Moments of a positive wave function for a quadratic-plus-sextic potential in three dimensions

(a) A particle in three dimensions has H = −∇² + V with V = r⁶/4 − r² (ħ²/2m = 1). E₀ is its lowest energy with angular momentum ℓ = 1. Enclose E₀ by the method of Handy and Bessis, with no trial state.
(b) As in (a), with V = r⁶/4 − 4r².
(c) As in (a), with V = r⁶/4 − 10r².

Bounds are rounded outwards (lower ones down, upper ones up). Gaps and percentages come from the rounded numbers as printed.

(a) Writing ψ = rYf(r), with Y a spherical harmonic, makes f a radial function in 5 dimensions, with ∇²f = f″ + 4f′/r and weight r⁴.

The lowest eigenfunction f is positive, so μₙ = (r²ⁿ e^(−r⁴/8), f) are moments of a positive measure; set μ₀ = 1. Moving H onto the test function gives Eμₙ = (H(r²ⁿ e^(−r⁴/8)), f), which fixes each next moment.

Eμ₀ = 5μ₁/2 gives μ₁ = 2E/5. Now μ₁ ≥ 0, that is E ≥ 0.

Eμ₁ = 9μ₂/2 − 10μ₀ gives μ₂ = (4E² + 100)/45. By Cauchy–Schwarz, μ₀μ₂ − μ₁² ≥ 0, that is 125 − 4E² ≥ 0. Its real zeros are near −5.59 and 5.590. It is negative for E ≥ 5.6, so E₀ < 5.6.

Eμ₂ = 13μ₃/2 − 28μ₁ gives μ₃ = (8E³ + 1208E)/585. By Cauchy–Schwarz, μ₁μ₃ − μ₂² ≥ 0, that is −4E⁴ + 709E² − 8125 ≥ 0. Its real zeros are near −12.8, −3.51, 3.5093 and 12.8. It is negative on [0, 3.5], so E₀ > 3.5.

So 3.50 ≤ E₀ ≤ 5.60, a gap of 40% of the height above the bottom of the well (5.25). Numerically (uncertified) E₀ ≈ 4.483. On the same scale the lower bounds 0.00 and 3.50 miss it by 85% and 19%, and the upper by 21%.

(b) Eμ₀ = −μ₁/2 gives μ₁ = −2E. Now μ₁ ≥ 0, that is E ≤ 0.

Eμ₁ = 3μ₂/2 − 10μ₀ gives μ₂ = (20 − 4E²)/3. By Cauchy–Schwarz, μ₀μ₂ − μ₁² ≥ 0, that is 5 − 4E² ≥ 0. Its real zeros are near −1.11803 and 1.12. It is negative for E ≤ −1.119, so E₀ > −1.119.

Eμ₂ = 7μ₃/2 − 28μ₁ gives μ₃ = (−8E³ − 296E)/21. By Cauchy–Schwarz, μ₁μ₃ − μ₂² ≥ 0, that is −4E⁴ + 181E² − 175 ≥ 0. Its real zeros are near −6.65, −0.99420, 0.994 and 6.65. It is negative on [−0.994, 0], so E₀ < −0.994.

Eμ₃ = 11μ₄/2 − 54μ₂ gives μ₄ = (−16E⁴ − 3616E² + 15120)/231. By Cauchy–Schwarz, μ₂μ₄ − μ₃² ≥ 0, that is −4E⁶ + 733E⁴ − 29584E² + 33075 ≥ 0. Its real zeros are near −11.1, −7.60, −1.07266, 1.07, 7.60 and 11.1. It is negative on [−1.119, −1.073], so E₀ > −1.073.

So −1.073 ≤ E₀ ≤ −0.994, a gap of 1.5% of the height above the bottom of the well (5.12). Numerically (uncertified) E₀ ≈ −1.0394. On the same scale the lower bounds −1.119 and −1.073 miss it by 1.6% and 0.66%, and the upper bounds 0.000 and −0.994 by 20% and 0.89%.

(c) Eμ₀ = −13μ₁/2 gives μ₁ = −2E/13. Now μ₁ ≥ 0, that is E ≤ 0.

Eμ₁ = −10μ₀ − 9μ₂/2 gives μ₂ = (4E² − 260)/117. By Cauchy–Schwarz, μ₀μ₂ − μ₁² ≥ 0, that is 4E² − 845 ≥ 0. Its real zeros are near −14.534 and 14.5. It is negative on [−14.5, 0], so E₀ < −14.5.

Eμ₂ = −28μ₁ − 5μ₃/2 gives μ₃ = (1528E − 8E³)/585. By Cauchy–Schwarz, μ₁μ₃ − μ₂² ≥ 0, that is 4E⁴ − 1069E² − 21125 ≥ 0. Its real zeros are near −16.9036 and 16.9. It is negative on [−16.9, −14.5], so E₀ < −16.9.

Eμ₃ = −54μ₂ − μ₄/2 gives μ₄ = (16E⁴ − 5216E² + 140400)/585. By Cauchy–Schwarz, μ₂μ₄ − μ₃² ≥ 0, that is 4E⁶ − 1573E⁴ + 113344E² − 2851875 ≥ 0. Its real zeros are near −17.57896 and 17.6. It is negative on [−17.578, −16.9], so E₀ < −17.578.

Eμ₄ = 3μ₅/2 − 88μ₃ gives μ₅ = (32E⁵ − 11840E³ + 549728E)/1755. It must be positive. Its real zeros are near −17.7640, −7.38, 0, 7.38 and 17.8. It is negative for E ≤ −17.77, so E₀ > −17.77.

So −17.770 ≤ E₀ ≤ −17.578, a gap of 2.9% of the height above the bottom of the well (6.73). Numerically (uncertified) E₀ ≈ −17.6167. On the same scale the lower bound misses it by 2.3%, and the upper bounds 0.000, −14.500, −16.900 and −17.578 by 262%, 46%, 11% and 0.58%.